Four bosons in a tilted box, in one dimension

Four bosons (ħ = m = 1) move in the continuum between hard walls at x = ±2, in the potential v(x) = 0.5x. They have the Rydberg-dressed repulsion w(r) = 0.5/[1 + (r/2)⁶]. E is the lowest level, and E′ the second level.

Bounds, including those on w and one-particle levels, are rounded outwards (lower ones down, upper ones up). Tabulated gaps come from the printed numbers.

The lowest one-particle levels are:
orbital | free wavenumber | energy to first order in v | certified at least
1 | (1/4)π | 0.308 + 0 | 0.177
2 | (1/2)π | 1.234 + 0 | 1.266
3 | (3/4)π | 2.776 + 0 | 2.800
Dropping w gives E ≥ 4 × 0.177 = 0.708, and w ≥ w(4) ≥ 0.007 for each of six pairs raises that to 0.750.

A preliminary trial state gives E ≤ 3.53. Bazley's inequality w ≥ P[P(w + c)⁻¹P]⁻¹P − c holds for any projection P and shift c > 0. If P keeps the orbital products with energy under the cutoff 3.53 + 6c, all others stay at or above 3.53, and a finite matrix gives the bound. Projected singly, the pairs in the orbitals (1,1,1,1), even or odd under exchange, would trade means for harmonic means:
pair | number | ⟨w⟩ | 1/⟨1/(w + 0.1)⟩ − 0.1
(1,1) even | 6 | 0.474 | 0.458
First order is about 0.708 + 6 × 0.474 ≈ 3.552. The cutoff 4.13 keeps five states and gives 3.509. The best trial state's main configurations in the first eight orbitals have these uncertified weights.
orbitals | energy | in that matrix's lowest state | in the best trial state
(1,1,1,1) | 4 × 0.177 = 0.708 | 0.9762 | 0.9809
(1,1,1,2) | 3 × 0.177 + 1.266 = 1.797 | 0.0105 | 0.0091
(1,1,1,3) | 3 × 0.177 + 2.800 = 3.331 | 0.0088 | 0.0065
(1,1,2,2) | 2 × 0.177 + 2 × 1.266 = 2.886 | 0.0045 | 0.0033
all others | – | under 0.0005 | 0.0002

Rayleigh–Ritz gives upper bounds, and gaps are relative to w's effect, 2.82.
c | cutoff | states | lower | upper | gap | time
0.1 | 4.13 | 5 | 3.509 | 3.527 | 0.64% | 70 ms
0.7 | 7.73 | 14 | 3.5226 | 3.5253 | 0.096% | 80 ms
1.5 | 12.53 | 34 | 3.52463 | 3.52487 | 0.0085% | 90 ms
3 | 21.53 | 92 | 3.524788 | 3.524831 | 0.0015% | 0.11 s
7 | 45.53 | 368 | 3.5248222 | 3.5248238 | 5.7×10⁻⁵% | 0.25 s
So 3.5248222 ≤ E ≤ 3.5248238. Even without w, the enclosures of the orbital energies would leave a gap of 5.5×10⁻⁷. The trial state has ⟨Σw⟩ ≈ 2.78 and largest natural occupations 3.992, 0.008, under 0.001, under 0.001.

The same method encloses the other states.
state | bound without w | main orbitals and weight | lower | upper | minus E
second level | 1.797 | (1,1,1,2), 97% | 4.5915372 | 4.5915388 | [1.0667134, 1.0667166]
third level | 2.886 | (1,1,2,2), 84% | 5.5233899 | 5.5233916 | [1.9985661, 1.9985694]

Other repulsions give:
w | E | E′ − E
0.05/[1 + (r/2)⁶] | [0.99507, 0.99508] | [1.08589, 1.08591]
0.125/[1 + (r/2)⁶] | [1.42023, 1.42024] | [1.08212, 1.08214]
0.25/[1 + (r/2)⁶] | [2.12599, 2.12600] | [1.07620, 1.07622]
0.75/[1 + (r/2)⁶] | [4.90195, 4.90196] | [1.06319, 1.06321]